Densest packings on the layered tetragonal lattice that avoid given separations

The infinite layered tetragonal lattice consists of the integer points (x, y, z), with metric R² = 2x² + 2y² + 3z². Each site has an occupation n = 0 or 1. Pairs fall into symmetry classes, and no two particles may form a pair of an excluded class.

class | R² | example | pairs per site
1 | 2 | (0,0,0) to (1,0,0) | 2
2 | 3 | (0,0,0) to (0,0,1) | 1
3 | 4 | (0,0,0) to (1,1,0) | 2
4 | 5 | (0,0,0) to (1,0,1) | 4
8 | 11 | (0,0,0) to (2,0,1) | 4
9 | 12 | (0,0,0) to (0,0,2) | 1

Bound the greatest density θ of this hard-core gas, over all configurations, when the excluded classes are {1, 2, 4}, {1, 2, 3, 4, 8} or {1, 2, 3, 4, 8, 9}.

An inequality that holds in every state of a small cluster can be averaged over all the cluster's symmetry images. That makes it a linear constraint on θ = ⟨n⟩ and on each class's P = ⟨nᵢnⱼ⟩ in any configuration, periodic or not. Below, a, b, c, … are the values on a cluster's sites, in order, and brackets give the classes of their pairs.

Excluding {1, 2, 4}.
On the pair a (0,0,0), b (1,0,0) [excluded], ⟨(1−a)(1−b)⟩ = 1 − 2θ ≥ 0. Hence θ ≤ 1/2.
On the right triangle a (0,0,0), b (1,0,0), c (0,0,1) [all pairs excluded], only one particle fits, so 1 − 3θ ≥ 0. Hence θ ≤ 1/3.
On the rectangle a (0,0,0), b (1,0,0), c (0,0,1), d (1,0,1) [all pairs excluded], only one particle fits, so 1 − 4θ ≥ 0. Hence θ ≤ 1/4.
With particles only where 2x + 2y + z ≡ 0 mod 4 (4-site cell, space group I4/mmm), θ = 1/4 is attained.

Excluding {1, 2, 3, 4, 8}. The bound θ ≤ 1/4 still holds.
With particles only at (0,0,0), with periods (1,1,1), (1,−1,1), (−1,1,1) (4-site cell, space group I4/mmm), θ = 1/4 is attained.

Excluding {1, 2, 3, 4, 8, 9}.
On (0,0,0), (1,1,1), (0,0,2) [ac excluded; ab, bc in a further class 5, with R² = 7], the integer N = a−b+c has ⟨N⟩ = θ and ⟨N²⟩ = 3θ − 4P₅, so N(N−1) ≥ 0 gives θ − 2P₅ ≥ 0. On a (0,0,0), b (1,0,0), c (0,1,0), d (1,1,0), e (0,0,1), f (1,0,1), g (0,1,1), k (1,1,1) [ab, ac, ad, ae, af, ag, bc, bd, be, bf, bk, cd, ce, cg, ck, df, dg, dk, ef, eg, ek, fg, fk, gk excluded; ak, bg, cf, de in 5], N = a+b+c+d+e+f+g+k has ⟨N⟩ = 8θ and ⟨N²⟩ = 8θ + 8P₅, so (N−1)(N−2) ≥ 0 gives 1 − 8θ + 4P₅ ≥ 0. Adding these two with weights 2 and 1 cancels P₅ and leaves 1 − 6θ ≥ 0. Hence θ ≤ 1/6.
With particles only where 2x + 3y − z ≡ 0 mod 6 (6-site cell, space group C2/m), θ = 1/6 is attained.

excluded classes | sites in the largest cluster that the bound uses | upper bound | packing's density | gap relative to that density
{1, 2, 4} | 4 | 1/4 | 1/4 | 0
{1, 2, 3, 4, 8} | 4 | 1/4 | 1/4 | 0
{1, 2, 3, 4, 8, 9} | 8 | 1/6 | 1/6 | 0